Quantum Max Cut on a graph with 12 vertices and 20 edges

On 12 qubits, hᵢⱼ = (1 − SWAPᵢⱼ)/2 projects on a singlet. Bound the top eigenvalue λ of Σ hᵢⱼ over the 20 edges 1–2, 1–9, 2–3, 2–5, 3–4, 3–7, 3–10, 4–5, 4–8, 4–11, 5–6, 5–7, 6–7, 6–12, 7–8, 8–9, 8–10, 9–10, 10–11, 11–12.

Bounds are rounded outwards (lower ones down, upper ones up). Percentages come from the printed bounds, and the share of λ that the matching achieves is rounded down.

Any state's score bounds λ from below. A maximum cut, {1,3,5,6,8,11} | {2,4,7,9,10,12}, misses 5–6, 9–10, and scores 18/2 as a product state. Singlets on the matching 1–9, 2–5, 3–10, 4–11, 6–12, 7–8 leave 1/4 on the other edges, and score 6 + 14/4 = 9.5.

From above, a star of d edges has Σh ≤ (d+1)/2, so the positive parts of 2⟨h⟩ − 1 form a fractional matching. Its dual, yᵢ + yⱼ ≥ 1 with y = 1/2 on every vertex, gives λ ≤ (20 + 6)/2 = 13.

Squares of Hermitian operators are nonnegative, and expand by h² = h and {hᵢⱼ, hᵢₖ} = (hᵢⱼ + hᵢₖ − hⱼₖ)/2. Images are under (1 12)(2 11)(3 4)(5 10)(6 9)(7 8).
  (3 − 2(h₁,₂ + h₁,₉))² = 9 − 6(h₁,₂ + h₁,₉) − 2h₂,₉, weight 25, 2 images
  (2 − (h₁,₂ + h₂,₃ + h₂,₅))² = 4 − 2(h₁,₂ + h₂,₃ + h₂,₅) − 0.5(h₁,₃ + h₁,₅ + h₃,₅), weight 75, 2 images
  (9 − 3(h₂,₃ + h₃,₄) − 4(h₃,₇ + h₃,₁₀))² = 81 − 28.5(h₂,₃ + h₃,₄) − 36(h₃,₇ + h₃,₁₀) − 4.5h₂,₄ − 6(h₂,₇ + h₂,₁₀ + h₄,₇ + h₄,₁₀) − 8h₇,₁₀, weight 5, 2 images
  (8 − 4h₂,₅ − 3(h₄,₅ + h₅,₆ + h₅,₇))² = 64 − 30h₂,₅ − 24(h₄,₅ + h₅,₆ + h₅,₇) − 6(h₂,₄ + h₂,₆ + h₂,₇) − 4.5(h₄,₆ + h₄,₇ + h₆,₇), weight 5, 2 images
  (8 − 3(h₃,₇ + h₅,₇ + h₆,₇) − 4h₇,₈)² = 64 − 24(h₃,₇ + h₅,₇ + h₆,₇) − 30h₇,₈ − 4.5(h₃,₅ + h₃,₆ + h₅,₆) − 6(h₃,₈ + h₅,₈ + h₆,₈), weight 5, 2 images
  (8 − 5h₁,₉ − 4(h₈,₉ + h₉,₁₀))² = 64 − 35h₁,₉ − 30(h₈,₉ + h₉,₁₀) − 10(h₁,₈ + h₁,₁₀) − 8h₈,₁₀, weight 4, 2 images
  (3 − 2(h₅,₆ + h₅,₇ + h₆,₇))² = 9 − 6(h₅,₆ + h₅,₇ + h₆,₇), weight 6, 2 images
The weighted sum is ≥ 0, with constant 2×25×9 + 2×75×4 + 2×5×81 + 2×5×64 + 2×5×64 + 2×4×64 + 2×6×9 = 3760. Dropping non-edges, each coefficient of −h should reach 300:
  1–2, 11–12: 25×6 + 75×2 = 300
  1–9, 6–12: 25×6 + 4×35 = 290, short by 10 each
  2–3, 4–11: 75×2 + 5×28.5 = 292.5, short by 7.5 each
  2–5, 10–11: 75×2 + 5×30 = 300
  3–4: 2×5×28.5 = 285, short by 15
  3–7, 4–8: 5×36 + 5×24 = 300
  3–10, 4–5: 5×36 + 5×24 = 300
  5–6, 9–10: 5×24 + 5×4.5 + 4×30 + 6×6 = 298.5, short by 1.5 each
  5–7, 8–10: 2×5×24 + 4×8 + 6×6 = 308
  6–7, 8–9: 5×4.5 + 5×24 + 4×30 + 6×6 = 298.5, short by 1.5 each
  7–8: 2×5×30 = 300
Since h ≤ 1, λ ≤ (3760 + 56)/300 = 12.72.

Diagonalization certifies 11.6944 ≤ λ ≤ 11.6945. Measured from the lower end, the stars are 11% off and these squares 8.8%. At level k of a hierarchy, a semidefinite program finds the best sum of squares of degree-k polynomials in Paulis or swaps:
  Pauli level 1 (36 moments): λ ≤ 17.1205, 46% off
  swap level 1 (801 moments, 0.3 s): λ ≤ 11.9031, 1.8% off
  Pauli level 2 (801 moments, 0.8 s): λ ≤ 11.7504, 0.48% off

Uncertified ⟨h⟩ at swap level 1 (in brackets, the top eigenstate), for one edge of each symmetry class: 0.58 (0.53) on 1–2, 0.83 (0.88) on 1–9, 0.59 (0.59) on 2–3, 0.72 (0.73) on 2–5, 0.59 (0.61) on 3–4, 0.61 (0.62) on 3–7, 0.61 (0.59) on 3–10, 0.33 (0.21) on 5–6, 0.53 (0.58) on 5–7, 0.52 (0.49) on 6–7, 0.65 (0.63) on 7–8. The relaxation puts 12.003 on the 36 pairs within {1…5,7,8,9,10}, where a total spin ≥ 1/2 allows (9 − 1)(9 + 3)/8 = 12. That constraint with its symmetry images gains almost nothing.

Total spin 6 scores 0. For each lower total spin S, the top eigenvalue, and its bound from swap level 1 with ⟨hS²⟩ = S(S+1)⟨h⟩ imposed:
  S = 5, irrep [11,1], dimension 12 − 1 = 11: 3.532; bound 3.532
  S = 4, irrep [10,2], dimension 66 − 12 = 54: 6.278; bound 6.435
  S = 3, irrep [9,3], dimension 220 − 66 = 154: 8.342; bound 8.719
  S = 2, irrep [8,4], dimension 495 − 220 = 275: 9.963; bound 10.379
  S = 1, irrep [7,5], dimension 792 − 495 = 297: 11.078; bound 11.458
  S = 0, irrep [6,6], dimension 924 − 792 = 132: 11.694; bound 11.893
Only S = 0 has a bound reaching λ.

By the printed squares alone, the matching achieves 9.5/12.72 ≥ 74.6% of λ.